Flux 0 or π in the Hubbard model on the triangular tube

Spin-½ electrons move on an infinite one-dimensional lattice with sites A, B and C in each cell. Each cell's bonds, with the far end's cell offset in brackets, are of two types:
  α (legs): A–A(1), B–B(1), C–C(1), with t = 1
  β (rungs): A–B, A–C, B–C, with t = 2
Each site has four bonds.

  H = −Σ_bonds t T_ij + Σ_sites U d_i,

with T_ij = Σ_σ (c†_iσ c_jσ + h.c.), n_i = n_i↑ + n_i↓ and d_i = n_i↑ n_i↓. Here U = 10. In a second model t has the opposite sign on B–C, in every cell. Which has the lower ground-state energy per site e, at n = 1/3, 2/3, 1, 4/3 and 5/3 electrons per site?

Bounds are rounded outwards (lower ones down, upper ones up). Gaps come from the printed numbers.

Only the product of signs around a ring matters. The mean diagonal element of the k-th power of the matrix −t_ij sums closed walks of k steps. For k = 2 to 5 it is 10, −16, 198 and −640 in the first model, and 10, 16, 198 and 640 in the second, so rings of three sites tell them apart.

Lower bounds come from Anderson's argument. In a symmetry-averaged state equivalent terms have equal means, so one cell of H − μ Σ n_i has the same mean as any cluster operator h with the same total coefficient for each type of term. That mean is at least the lowest level of h over all particle numbers. All sites are equivalent. In the second model the symmetries may change signs of c, so within a type a hopping on a reversed bond counts with a minus sign. The coefficients are optimized on the sites A0 B0 C0 A1, and then on A0 B0 C0 A1 B1 C1 A2, there with T_ij and S_i·S_j allowed on further pairs (S_i the spin at i), in 2 s a point. Sites are named by position, so B1 is site B of cell 1. Upper bounds are from matrix-product states of bond dimension up to 56. The gap between the two is given relative to the energy that the upper bound gains over uncorrelated sites, filled at random so as to minimize just the on-site terms.

For the first model at n = 1, with sites numbered from 1 as listed, the coefficients on four sites, at μ = 4.79, round to
  h = −3 T_14 − 5.14(T_12 + T_13)/2 − 0.86 T_23 + 21.53 d_1 + 4.17(d_2 + d_3)/2 + 4.3 d_4 − 10.52 n_1 − 2.65(n_2 + n_3)/2 − 1.2 n_4.
With 0, 1, 2, … electrons the lowest levels are about 0.00, −12.58, −17.78, −19.00, −19.085, −18.39, −16.87, −11.68, 1.26. The proved minimum gives e ≥ [−19.0853 + 4.79 × 3]/3 ≥ −1.572.

For the second, the coefficients on four sites, at μ = 4.34, round to
  h = −3 T_14 − 5.14(T_12 + T_13)/2 + 0.86 T_23 + 21.53 d_1 + 4.17(d_2 + d_3)/2 + 4.3 d_4 − 10.36 n_1 − 0.21(n_2 + n_3)/2 − 2.45 n_4.
The levels are about 0.00, −12.29, −16.83, −17.691, −17.736, −16.99, −15.13, −9.27, 3.96. The proved minimum gives e ≥ [−17.7359 + 4.34 × 3]/3 ≥ −1.572.

The table's other lower bounds, including all those on 7 sites, come from separate certificates that are not shown. Unless stated otherwise, what follows uses the better lower bound in each row.
n | model | lower bound, 4 sites | lower bound, 7 sites | upper bound | uncorrelated sites | gap
1/3 | first | −1.870 | −1.735 | −1.603 | 0 | 8.2%
1/3 | second | −1.334 | −1.246 | −1.145 | 0 | 8.8%
2/3 | first | −2.529 | −2.032 | −2.014 | 0 | 0.89%
2/3 | second | −2.090 | −1.795 | −1.632 | 0 | 10%
1 | first | −1.572 | −1.022 | −0.891 | 0 | 15%
1 | second | −1.572 | −1.022 | −0.891 | 0 | 15%
4/3 | first | 1.243 | 1.539 | 1.701 | 3.333 | 9.9%
4/3 | second | 0.804 | 1.302 | 1.320 | 3.333 | 0.89%
5/3 | first | 5.333 | 5.421 | 5.521 | 6.667 | 8.7%
5/3 | second | 4.796 | 4.932 | 5.064 | 6.667 | 8.2%

The second energy minus the first lies, at
  n = 1/3: between −1.246 + 1.603 = 0.357 and −1.145 + 1.735 = 0.59, so the first model is lower.
  n = 2/3: between −1.795 + 2.014 = 0.219 and −1.632 + 2.032 = 0.4, so the first model is lower.
  n = 1: between −1.022 + 0.891 = −0.131 and −0.891 + 1.022 = 0.131, so these bounds do not decide. The energies are in fact equal: up to signs of c the second model reverses every t, and so does particle–hole conjugation.
  n = 4/3: between 1.302 − 1.701 = −0.399 and 1.320 − 1.539 = −0.219, so the second model is lower.
  n = 5/3: between 4.932 − 5.521 = −0.589 and 5.064 − 5.421 = −0.357, so the second model is lower.
The 4-site bounds already decide n = 1/3 and 5/3. By continuity the two energies cross between n = 2/3 and 4/3.